Casimir bounds for spins 1 and 2 on a polyhedron of 10 triangles and 4 quadrilaterals

Sites 1, 4, 5, 6, 8 have spin s = 2; sites 2, 3, 7, 9, 10, 11 have spin s = 1. H = Σ J Sᵢ·Sⱼ over 23 bonds:
J = 3 on 1–2, 3–4, 4–10, 5–11, 6–7, 6–9
J = 2 on 3–8, 7–8, 8–9, 8–10
J = 1 on 2–3, 2–7, 3–7, 4–6, 9–10, 9–11, 10–11
J = −1 on 1–4, 1–6, 3–10, 4–5, 5–6, 7–9
Bound E₀, the lowest of its 2,278,125 energies, by splitting H into solvable pieces.

Bounds are rounded outwards (lower ones down, upper ones up). Gaps, the slack and its shares come from the printed numbers.

If H is a sum of pieces, E₀ is at least the sum of their lowest eigenvalues. S(A) sums the spins on the sites A, so S(A)² = Σ s(s+1) + 2Σ Sᵢ·Sⱼ. Two such spins of sizes a and b, coupled to c (written a ⊗ b → c), have S(A)·S(B) = [c(c+1) − a(a+1) − b(b+1)]/2. Images are under the 4 symmetries generated by (3 7)(4 6)(9 10) and (1 5)(2 11)(3 9)(4 6)(7 10).

Minimizing each bond, E₀ ≥ −6×3×1×(2 + 1) − 4×2×2 − 6×1×(1 + 1) − 4×2×1×(2 + 1) − 2×1×1 − 2×(2 + 1) = −114. That would need S₃·S(2,4,7,8) = −2×2 − 2×3 = −10, below its minimum −7.

A star is a site with some of its neighbours. A linear program shares the couplings among stars:
  0.5 S₃·S(2,4,7) ≥ −0.5×1×(4 + 1) = −2.5; likewise S₇·S(2,3,6), S₉·S(6,10,11) and S₁₀·S(4,9,11)
  0.5 S₄·S(3,6,10) ≥ −0.5×2×(4 + 1) = −5; likewise S₆·S(4,7,9)
  0.5 S₂·S(1,3) ≥ −0.5×1×(3 + 1) = −2; likewise S₂·S(1,7), S₁₁·S(5,9) and S₁₁·S(5,10)
  2 S₃·S(4,8) ≥ −2×1×(4 + 1) = −10; likewise S₇·S(6,8), S₉·S(6,8) and S₁₀·S(4,8)
  2 S₁·S₂ ≥ −2×1×(2 + 1) = −6; likewise S₅·S₁₁
  −S₁·S₄ ≥ −2×2 = −4; likewise S₁·S₆, S₄·S₅ and S₅·S₆
  −S₃·S₁₀ ≥ −1×1 = −1; likewise S₇·S₉
Pairs in several pieces get their full J: 2 + 2×0.5 = 3 on 1–2, 3–4; 2×0.5 = 1 on 2–3, 3–7, 4–6 (and pairs equivalent by symmetry). So E₀ ≥ −4×2.5 − 2×5 − 4×2 − 4×10 − 2×6 − 4×4 − 2×1 = −98. Triangles such as S(1,4,6)² gain nothing. Bicliques such as S(3,9)·S(7,8,10) gain nothing.

S(A)², S(B)² and S(A)·S(B) commute, so mixed pieces are solvable too, bonded or not:
  −0.15 S(3,4)·S(1,7,8,9) + 0.15 S(3,4)² + 0.025 S(1,7,8,9)² is least at 3 ⊗ 6 → 9: −0.15×18 + 0.15×12 + 0.025×42 = 0.15 [4 images]
  −0.05 S(1,5)·S(3,4,10) + 0.395 S(3,4,10)² is least at 4 ⊗ 0 → 4: −0.05×0 + 0.395×0 = 0 [2 images]
  0.6 S₈·S(3,7,9,10) + 0.15 S(3,7,9,10)² is least at 2 ⊗ 4 → 2: 0.6×(−10) + 0.15×20 = −3
  −0.25 S₁·S(3,4,6) + 0.09 S(3,4,6)² is least at 2 ⊗ 2 → 4: −0.25×4 + 0.09×6 = −0.46 [4 images]
  −0.4 S(1,2)·S(4,6) + 1.1 S(1,2)² + 0.07 S(4,6)² is least at 1 ⊗ 2 → 3: −0.4×2 + 1.1×2 + 0.07×6 = 1.82 [2 images]
  0.4 S(1,4)·S(2,3) + 0.05 S(1,4)² + 0.5 S(2,3)² is least at 4 ⊗ 2 → 2: 0.4×(−10) + 0.05×20 + 0.5×6 = 0 [4 images]
  0.5 S₃·S(4,7,8) + 0.06 S(4,7,8)² is least at 1 ⊗ 4 → 3: 0.5×(−5) + 0.06×20 = −1.3 [4 images]
  0.83 S(3,10)·S(4,8) − 1.095 S(3,10)² + 0.03 S(4,8)² is least at 2 ⊗ 4 → 2: 0.83×(−10) − 1.095×6 + 0.03×20 = −14.27 [2 images]
  −0.1 S₁·S₈ ≥ −0.1×2×2 = −0.4; likewise S₅·S₈
Pairs in several pieces get their full J: 2.2 + 2×0.4 = 3 on 1–2; 0.4 + 0.05 − 0.05 − 0.15 − 0.25 = 0 on 1–3; 0.1 − 0.05 − 0.15 − 2×0.25 − 0.4 = −1 on 1–4; 2×0.05 − 0.1 = 0 on 1–8; 0.05 − 0.05 = 0 on 1–9; 0.4 − 0.4 = 0 on 2–4; 0.83 + 0.79 + 0.5 + 0.4 + 0.3 + 0.18 = 3 on 3–4; 0.18 + 0.12 − 2×0.15 = 0 on 3–6; 2×0.5 + 0.3 − 2×0.15 = 1 on 3–7; 0.83 + 0.6 + 0.5 + 0.12 + 2×0.05 − 0.15 = 2 on 3–8; 0.3 − 2×0.15 = 0 on 3–9; 0.79 + 0.3 + 2×0.05 − 2.19 = −1 on 3–10; 4×0.18 + 2×0.14 = 1 on 4–6; 2×0.12 + 0.06 − 2×0.15 = 0 on 4–8 (and pairs equivalent by symmetry). Subtract the squares' s(s+1) terms, 5.4×2 + 5.79×6 = 45.54. So E₀ ≥ 4×0.15 − 3 − 4×0.46 + 2×1.82 − 4×1.3 − 2×14.27 − 2×0.4 − 45.54 = −80.68.

Any state's mean energy bounds E₀ from above. A collinear state with 2, 3, 7, 9, 10, 11 down frustrates 2–3, 2–7, 3–7, 4–6, 9–10, 9–11, 10–11 and gives −6×6 − 8×4 − 2×1 + 6×1 + 4 = −60. In a coupled state Sᵢ acts as gᵢS(A) (projection theorem), with g = 1 at first. Joining A to B adds the energy K times the product S(A)·S(B), where K = Σ J gᵢgⱼ over the bonds between them:
  Align S(3,10) to 2: g = 1/2, inner bonds −1×1 = −1.
  Align S(4,8) to 4: g = 1/2.
  Align S(7,9) to 2: g = 1/2, inner bonds −1×1 = −1.
  S₁ with S₂, 2 ⊗ 1 → 1: product (2 − 6 − 2)/2 = −3, K = 3, energy −9; g scales by (6 − 3)/2 = 3/2 and −1/2.
  S(3,10) with S(4,8), 2 ⊗ 4 → 2: product (6 − 6 − 20)/2 = −10, K = 2×3×(1/2)×(1/2) + 2×2×(1/2)×(1/2) = 2.5, energy −25; g scales by (6 − 10)/6 = −2/3 and 5/3.
  S₅ with S₁₁, 2 ⊗ 1 → 1: product (2 − 6 − 2)/2 = −3, K = 3, energy −9; g scales by (6 − 3)/2 = 3/2 and −1/2.
  S(3,4,8,10) with S₆, 2 ⊗ 2 → 4: product (20 − 6 − 6)/2 = 4, K = 1×(5/6) = 5/6, energy 10/3; g scales by 1/2 and 1/2.
  S(3,4,6,8,10) with S(5,11), 4 ⊗ 1 → 5: product (30 − 20 − 2)/2 = 4, K = −1×(5/12)×(3/2) − 1×(1/2)×(3/2) + 1×(−1/2)×(−1/6) = −31/24, energy −31/6; g scales by (20 + 4)/30 = 4/5 and 1/5.
  S(3,4,5,6,8,10,11) with S(7,9), 5 ⊗ 2 → 3: product (12 − 30 − 6)/2 = −12, K = 2×1×(−2/15)×(1/2) + 2×3×(2/5)×(1/2) + 2×2×(1/3)×(1/2) + 1×(−1/10)×(1/2) = 101/60, energy −20.2; g scales by (30 − 12)/12 = 3/2 and −1/2.
  S(1,2) with S(3…11), 1 ⊗ 3 → 4: product (20 − 2 − 12)/2 = 3, K = −1×(1/2)×(3/2) − 1×(3/5)×(3/2) + 1×(−1/2)×(−1/5) + 1×(−1/2)×(−1/4) = −1.425, energy −4.275.
So E₀ ≤ −2×1 − 2×9 − 25 + 10/3 − 31/6 − 20.2 − 4.275 = −8557/120, with S = 4.

method | certified E₀ | relative gap to −74.586
23 bonds | ≥ −114.000 | 53%
+ 183 stars | ≥ −98.000 | 31%
+ 10 triangles | ≥ −98.000 | 31%
+ 18 bicliques | ≥ −98.000 | 31%
25 pieces as above | ≥ −80.680 | 8.2%
best mixed pieces found on pairs, ≤ 6 connected sites, stars or bicliques (0.3 s) | ≥ −78.915 | 5.8%
SDP, ⟨O†O⟩ ≥ 0 for O linear in the spins (20 moments, <0.1 s) | ≥ −100.067 | 34%
SDP, O quadratic (456 moments, 0.5 s) | ≥ −75.039 | 0.61%
collinear | ≤ −60.000 | 20%
coupled | ≤ −71.308 | 4.4%
matrix-product state (80 multiplets kept, S = 4, 2 s) | ≤ −74.586 | 0

Uncertified ⟨Sᵢ·Sⱼ⟩, averaged over images, in the matrix-product state (coupled state in brackets): −2.94 (−3.00) on 1–2, 2.95 (2.61) on 1–4, 0.55 (0.40) on 2–3, −2.65 (−2.45) on 3–4, 0.59 (0.80) on 3–7, −2.14 (−2.25) on 3–8, 1.00 (1.00) on 3–10, 2.36 (3.33) on 4–6. The last split's slack, −74.586 + 80.68 = 6.094, divides among its pieces by how far their means in that state (from unrounded correlations) exceed their minima:
piece | mean | minimum | share with images
−0.25 S₁·S(3,4,6) + 0.09 S(3,4,6)² | −0.13 | −0.46 | 22%
−0.05 S(1,5)·S(3,4,10) + 0.395 S(3,4,10)² | 0.54 | 0 | 18%
−0.15 S(3,4)·S(1,7,8,9) + 0.15 S(3,4)² + 0.025 S(1,7,8,9)² | 0.36 | 0.15 | 14%
−0.4 S(1,2)·S(4,6) + 1.1 S(1,2)² + 0.07 S(4,6)² | 2.17 | 1.82 | 11%
0.83 S(3,10)·S(4,8) − 1.095 S(3,10)² + 0.03 S(4,8)² | −13.94 | −14.27 | 11%
0.4 S(1,4)·S(2,3) + 0.05 S(1,4)² + 0.5 S(2,3)² | 0.154 | 0 | 10%
0.6 S₈·S(3,7,9,10) + 0.15 S(3,7,9,10)² | −2.63 | −3 | 6%
0.5 S₃·S(4,7,8) + 0.06 S(4,7,8)² | −1.227 | −1.3 | 5%
−0.1 S₁·S₈ | −0.30 | −0.4 | 3%